Gap at charge neutrality of a Dirac cone in a hexagonal superlattice with plane group p3m1

In the infinite plane, H = σ·p + U + mσz with p = −i∇ and

U = 0.1 C₁ − 0.05 C₂
m = 0.2
C₁ = cos x + cos y + cos(x − y)
C₂ = sin x − sin y − sin(x − y)

The coordinates are the phases of the reciprocal basis vectors b₁ and b₂, the second anticlockwise of the first, and energies are in units of ħ|b₁| times the cone's velocity. Reciprocal vectors G = (h, j) have integer entries, and |G|² = h² + hj + j². Number the bands in order as …, −1, 1, …, continuing from the bare cones. Bound Δ = min E₁(k) − max E₋₁(k).

Bounds, including those on ‖W‖ and |k| below, are rounded outwards (lower ones down, upper ones up). Percentages and bounds on Δ come from the printed numbers.

Subdivision bounds the two entries of W = U + mσz: −0.08 ≤ 0.2 + 0.1 C₁ − 0.05 C₂ ≤ 0.51 and −0.48 ≤ −0.2 + 0.1 C₁ − 0.05 C₂ ≤ 0.11. So ‖W‖ ≤ 0.51.

H has no lowest level, so a truncated matrix A gives no bound by itself. In the window |E| < 0.66, and for |k| ≤ 0.578, an omitted wave keeps a margin d = |G| − 0.578 − 0.51 − 0.66. If every d is positive, the omitted block of H − E has an inverse between ±1/d, even while W is being switched on. So by the Schur complement, with N states kept, bands −1 and 1 lie between levels N/2 and N/2 + 1 of A − R and the same levels of A + R, where R = Σ W|p⟩⟨p|W/d over the omitted states. A bound counts only if it falls inside the window. Where a coarse search puts the edges:

states | least d | E₋₁ at Γ, in A | certified | E₁ at Γ, in A | certified
14 | (√3 − 0.578) − 1.17 ≈ −0.02 | −0.1923 | no bound | 0.1928 | no bound
38 | (√7 − 0.578) − 1.17 ≈ 0.90 | −0.19219 | [−0.19219, −0.19218] | 0.19268 | [0.19267, 0.19269]

In A, E₋₁ is too low with 14 states, and E₁ is too high with 14 states. The lattice's symmetries, with the spin turned to match and time reversed for each reflection, leave 1/6 of the zone, a triangle with corners Γ = (0, 0), K′ = (2/3, −1/3) and K = (1/3, 1/3).

k | bare cones | E₋₁ | E₁
Γ | 0, 0 | [−0.193, −0.192] | [0.192, 0.193]
(1/2, 0) | −0.50, 0.50 | [−0.503, −0.501] | [0.503, 0.505]
K | −0.58, 0.58 | [−0.537, −0.536] | [0.538, 0.539]
K′ | −0.58, 0.58 | [−0.561, −0.560] | [0.568, 0.569]

A is affine in k. On a triangle, the top Ritz value of A + R in the centre's states up to band −1 is convex, and so greatest at a corner. Six triangles give E₋₁ ≤ −0.182:

corners | top Ritz value there
Γ, (1/12, −1/24), (1/12, 1/12) | −0.182, −0.199, −0.223
(1/12, −1/24), (1/6, −1/12), (1/12, 1/12) | −0.200, −0.230, −0.222
(1/12, 1/12), (1/6, −1/12), (1/6, 1/6) | −0.234, −0.208, −0.324
(1/6, −1/12), (1/3, −1/6), (1/6, 1/6) | −0.225, −0.319, −0.295
(1/6, 1/6), (1/3, −1/6), K | −0.332, −0.263, −0.506
(1/3, −1/6), K′, K | −0.314, −0.515, −0.449

For E₁, add to A − R a large multiple of the projector on the centre's states up to band −1. By its rank, the least eigenvalue is still at most the level that bounds E₁. That is concave, and so least at a corner. Six triangles give E₁ ≥ 0.183:

corners | least eigenvalue there
Γ, (1/12, −1/24), (1/12, 1/12) | 0.183, 0.199, 0.224
(1/12, −1/24), (1/6, −1/12), (1/12, 1/12) | 0.200, 0.230, 0.223
(1/12, 1/12), (1/6, −1/12), (1/6, 1/6) | 0.235, 0.208, 0.324
(1/6, −1/12), (1/3, −1/6), (1/6, 1/6) | 0.226, 0.319, 0.295
(1/6, 1/6), (1/3, −1/6), K | 0.332, 0.263, 0.506
(1/3, −1/6), K′, K | 0.315, 0.515, 0.448

Conversely, E₋₁ ≥ −0.1921869 at Γ and E₁ ≤ 0.1926817 there too, so Δ ≤ 0.3848686. The slack is the distance to that, as a share of its size. Now bisect the worst cell repeatedly, each half keeping its parent's bound if that is better.

triangles | max E₋₁ ≤ | min E₁ ≥ | Δ ≥ | slack | time
6 + 6 | −0.182 | 0.183 | 0.365 | 5.2% | 52 ms
24 + 24 | −0.1921840 | 0.1926790 | 0.3848630 | 0.0015% | 0.2 s

So 0.3848630 ≤ Δ ≤ 0.3848686. Discarding the cells whose bounds rule them out puts the maximum within 0.0046 of Γ and the minimum within 0.0023 of Γ, up to symmetry.